Weighted cluster bounds for the Hubbard model on a chain with triangles, four-rings and five sites per cell at n = 1

Spin-½ electrons move on an infinite one-dimensional lattice with sites A, B, C, D and E in each cell. Each cell's bonds, with the far end's cell offset in brackets, are of three types:
  α: A–B, A–C, A–D, A–E
  β: B–C, D–E
  γ: B–E(1), C–D(1)
Coordination numbers are 4 for A, and 3 for B, C, D and E.

  H = −Σ_bonds t T_ij + Σ_sites U d_i,

with T_ij = Σ_σ (c†_iσ c_jσ + h.c.), n_i = n_i↑ + n_i↓ and d_i = n_i↑ n_i↓. Here t = 1 and U = 8. There is n = 1 electron per site, and e is the ground-state energy per site. How well do clusters of 2 to 8 sites, and stars, bound e from below?

Bounds are rounded outwards (lower ones down, upper ones up), and levels are rounded down unless marked “about”. Unless stated otherwise, gaps and percentages come from the printed numbers.

Single bonds. Sharing each site's terms equally among its bonds writes H − μ Σ n_i, with μ = 4, as a sum of two-site operators h.
  α, 4 per cell (1 = A, 2 = B): h = −T_12 + 2 d_1 + (8/3) d_2 − n_1 − (4/3) n_2. With N = 0 to 4 electrons the lowest levels are 0, −7/6 − (1/6)√37 ≥ −2.1805, −7/6 − (1/6)√193 ≥ −3.4821, −7/6 − (1/6)√37 ≥ −2.1805 and 0.
  β, 2 per cell (1 = B, 2 = C): h = −T_12 + (8/3)(d_1 + d_2) − (4/3)(n_1 + n_2). The levels are 0, −7/3, −4/3 − (2/3)√13 ≥ −3.7371, −7/3 and 0.
  γ, 2 per cell (1 = B, 2 = E): the same h as β.
A cell has ⟨Σ n_i⟩ = 5, so e ≥ [4 × (−3.4821) + 2 × (−3.7371) + 2 × (−3.7371) + 4 × 5]/5 ≥ −1.7754.

Stars. Give each site its own terms, with μ = 4, and half of each of its bonds. Its neighbours then enter through a single orbital 2, with hopping ½√(Σt²).
  A: Σt² = 4 × 1², so h = −T_12 + 8 d_1 − 4 n_1, with lowest levels 0, −2 − √5 ≥ −4.2361, −2 − 2√2 ≥ −4.8285, −2 − √5 ≥ −4.2361 and 0 for N = 0 to 4.
  B, C, D and E: Σt² = 3 × 1², so h = −√0.75 T_12 + 8 d_1 − 4 n_1, with lowest levels 0, −2 − 0.5√19 ≥ −4.1795, −2 − √7 ≥ −4.6458, −2 − 0.5√19 ≥ −4.1795 and 0 for N = 0 to 4.
So e ≥ [−4.8285 + 4 × (−4.6458) + 4 × 5]/5 ≥ −0.6824.

Upper bounds come from trial states. Uncorrelated sites, filled at random so as to minimize just the on-site terms, have energy 0. A Hartree–Fock state in a doubled cell (local spins up to 0.46, hardly any net spin) gives e ≤ −0.3160. Matrix-product states of bond dimension 16, 40 and 100 give e ≤ −0.3892, −0.4024 and −0.4032. A gap is the distance from a lower bound to −0.4032, relative to the energy 0.4032 gained over the uncorrelated sites.

Anderson's clusters. Averaging a ground state over the lattice's symmetries keeps its energy and gives equivalent terms equal means. The equivalent sites are B ~ C ~ D ~ E. So if a cluster operator h has the same total coefficient, for each type of term, as one cell of H − μ Σ n_i, then 5e − 5μ = ⟨h⟩, which is at least the lowest level λ of h over all sectors of particle number and Sᶻ. Each bound has its own best μ, and a cluster's means refer to a mixture of the lowest states of h with the right density. Several clusters (I, II, …) may share h, and then their λ add. In equal sharing, each of them counts once for every symmetric copy that it has per cell. The table gives the lower bound on e when each total is shared equally, and when the shares are optimized. Sites are named by position, so B1 is site B of cell 1.
row | sites | shape | bonds | largest sector | equal weights | optimized | gap | seconds
(a) | A0 B0 C0; B0 C0 D1 | triangle; path | 2α 1β; 1β 1γ | 9 | −0.9966 | −0.8259 | 105% | 0.1
(b) | A0 B0 C0 D1 | triangle, one dangling site | 2α 1β 1γ | 36 | −0.7138 | −0.5801 | 44% | 0.1
(c) | A0 B0 C0 D1 E1 | triangle, 4-ring | 2α 2β 2γ | 100 | −0.6543 | −0.5240 | 30% | 0.2
(d) | A0 B0 C0 A1 D1 E1 | two triangles, 4-ring | 4α 2β 2γ | 400 | −0.4982 | −0.4982 | 24% | 0.2
(e) | A0 B0 C0 D0 E0 D1 E1 | two triangles, 4-ring | 4α 3β 2γ | 1225 | −0.5328 | −0.4521 | 12% | 1
(f) | A0 B0 C0 D0 A1 D1 E1 | two triangles, 4-ring, one dangling site | 5α 2β 2γ | 1225 | −0.5148 | −0.4542 | 13% | 1
(g) | A0 B0 C0 D0 E0 A1 D1 E1 | three triangles, 4-ring | 6α 3β 2γ | 4900 | −0.5196 | −0.4272 | 6.0% | 6
With equal weights (e), (f) and (g) each lose to some smaller cluster. Optimized, (e) with 7 sites beats every equal-weight row.

Number the sites as listed, from 1. Row (a) has bonds α 12 13, β 23 in I and β 12, γ 23 in II. Its optimized weights, at μ = 4.83, round to
  h on I = −4(T_12 + T_13)/2 − 1.81 T_23 + 8 d_1 + 14.34(d_2 + d_3)/2 − 4.83 n_1 − 6.1(n_2 + n_3)/2.
  h on II = −0.19 T_12 − 2 T_23 + 10.59 d_2 + 7.07 d_3 − 7.5 n_2 − 5.72 n_3.
With 0, 1, 2, … electrons the lowest levels are about 0.00, −7.67, −13.506, −13.509, −11.05, −5.45, 0.48 on I; 0.00, −8.80, −14.768, −14.774, −14.780, −13.19, −8.78 on II. The proved minima give e ≥ [−13.5091 − 14.7796 + 4.83 × 5]/5 ≥ −0.8278. A separate certificate, not shown, has less rounded coefficients, and its own minima over all particle numbers give −0.8259.

Row (b) has bonds α 12 13, β 23, γ 34. Its optimized weights, at μ = 3.76, round to
  h = −1.07 T_12 − 2.93 T_13 − 2 T_23 − 2 T_34 + 8 d_1 + 2.3 d_2 + 27.51 d_3 + 2.19 d_4 − 3.76 n_1 − 1.08 n_2 − 14.06 n_3 + 0.1 n_4.
The levels are about 0.00, −15.42, −21.22, −21.696, −21.703, −20.38, −17.81, −12.40, 2.40. The proved minimum gives e ≥ [−21.7028 + 3.76 × 5]/5 ≥ −0.5806. A separate certificate with less rounded coefficients gives −0.5801.

Row (c) has bonds α 12 13, β 23 45, γ 25 34. Its optimized weights, at μ = 4.19, round to
  h = −4(T_12 + T_13)/2 − 1.74 T_23 − 0.26 T_45 − 2(T_25 + T_34)/2 + 8 d_1 + 30.98(d_2 + d_3)/2 + 1.02(d_4 + d_5)/2 − 4.19 n_1 − 16.4(n_2 + n_3)/2 − 0.36(n_4 + n_5)/2.
The levels are about 0.00, −11.18, −19.85, −22.81, −23.42, −23.570, −23.536, −22.47, −18.77, −11.05, −1.90. The proved minimum gives e ≥ [−23.5700 + 4.19 × 5]/5 = −0.5240.

Row (g) has bonds α 12 13 14 15 67 68, β 23 45 78, γ 28 37. In its certificate, at μ = 3.71, h is the sum over rows of the coefficient times the average of the operators.
operators | equal share | mean at equal shares (uncertified) | optimized coefficient, rounded
T_ij on α bonds, total −4:
  T_12, T_13 | 1/3 | 0.63 | −2.29
  T_14, T_15 | 1/3 | 0.29 | −0.85
  T_67, T_68 | 1/3 | 0.63 | −0.86
T_ij on β bonds, total −2:
  T_23 | 1/3 | 0.12 | −1.08
  T_45 | 1/3 | 0.91 | −0.1
  T_78 | 1/3 | 0.11 | −0.82
d_i on A, total 8:
  d_1 | 1/2 | 0.07 | 7.89
  d_6 | 1/2 | 0.04 | 0.11
d_i on B, C, D and E, total 32:
  d_2, d_3 | 1/3 | 0.07 | 18.64
  d_4, d_5 | 1/3 | 0.03 | 0.92
  d_7, d_8 | 1/3 | 0.07 | 12.44
n_i on A, total −3.71:
  n_1 | 1/2 | 1.01 | −3.72
  n_6 | 1/2 | 0.99 | 0.01
n_i on B, C, D and E, total −14.84:
  n_2, n_3 | 1/3 | 1.01 | −8.89
  n_4, n_5 | 1/3 | 0.98 | −0.4
  n_7, n_8 | 1/3 | 1.01 | −5.55
The terms that leave no choice add −2(T_28 + T_37)/2.
The levels are about 0.00, −6.74, −12.25, −15.65, −18.28, −20.16, −20.652, −20.692, −20.686, −20.54, −20.22, −19.81, −17.44, −13.97, −9.32, −3.52, 2.90. The proved minimum gives e ≥ [−20.6918 + 3.71 × 5]/5 ≥ −0.4284. A separate certificate with less rounded coefficients gives −0.4272. Equal weights let ⟨T_45⟩ exceed ⟨T_78⟩ by 0.80, and the optimum brings both to about 0.29.

Reweighting (g) gains 0.0924, or 79% of its gap at equal weights. By the unrounded bounds of separate runs, reweighting only T_ij gives 23% of that gain, only d_i gives 19% and only n_i gives 7%. Reweighting all but T_ij gives 22%, all but d_i gives 23% and all but n_i gives 51%.

The gap 0.0240 of (g) splits among the terms of H by the difference of their uncertified means:
term | coefficient per site | mean in the bound | in the best trial state | part of the gap
T_ij on α bonds | −0.8 | 0.50958 | 0.44858 | 0.049
T_ij on β bonds | −0.4 | 0.28891 | 0.31264 | −0.009
T_ij on γ bonds | −0.4 | 0.73318 | 0.68100 | 0.021
d_i on A | 1.6 | 0.05054 | 0.04759 | −0.005
d_i on B, C, D and E | 6.4 | 0.04821 | 0.04327 | −0.032

Result: −0.4272 ≤ e ≤ −0.4032, a gap of 6.0%. The lower bound comes from the separate certificate for row (g). The best mean-field energy found, −0.3160, is too high by 0.0872 to 0.1112.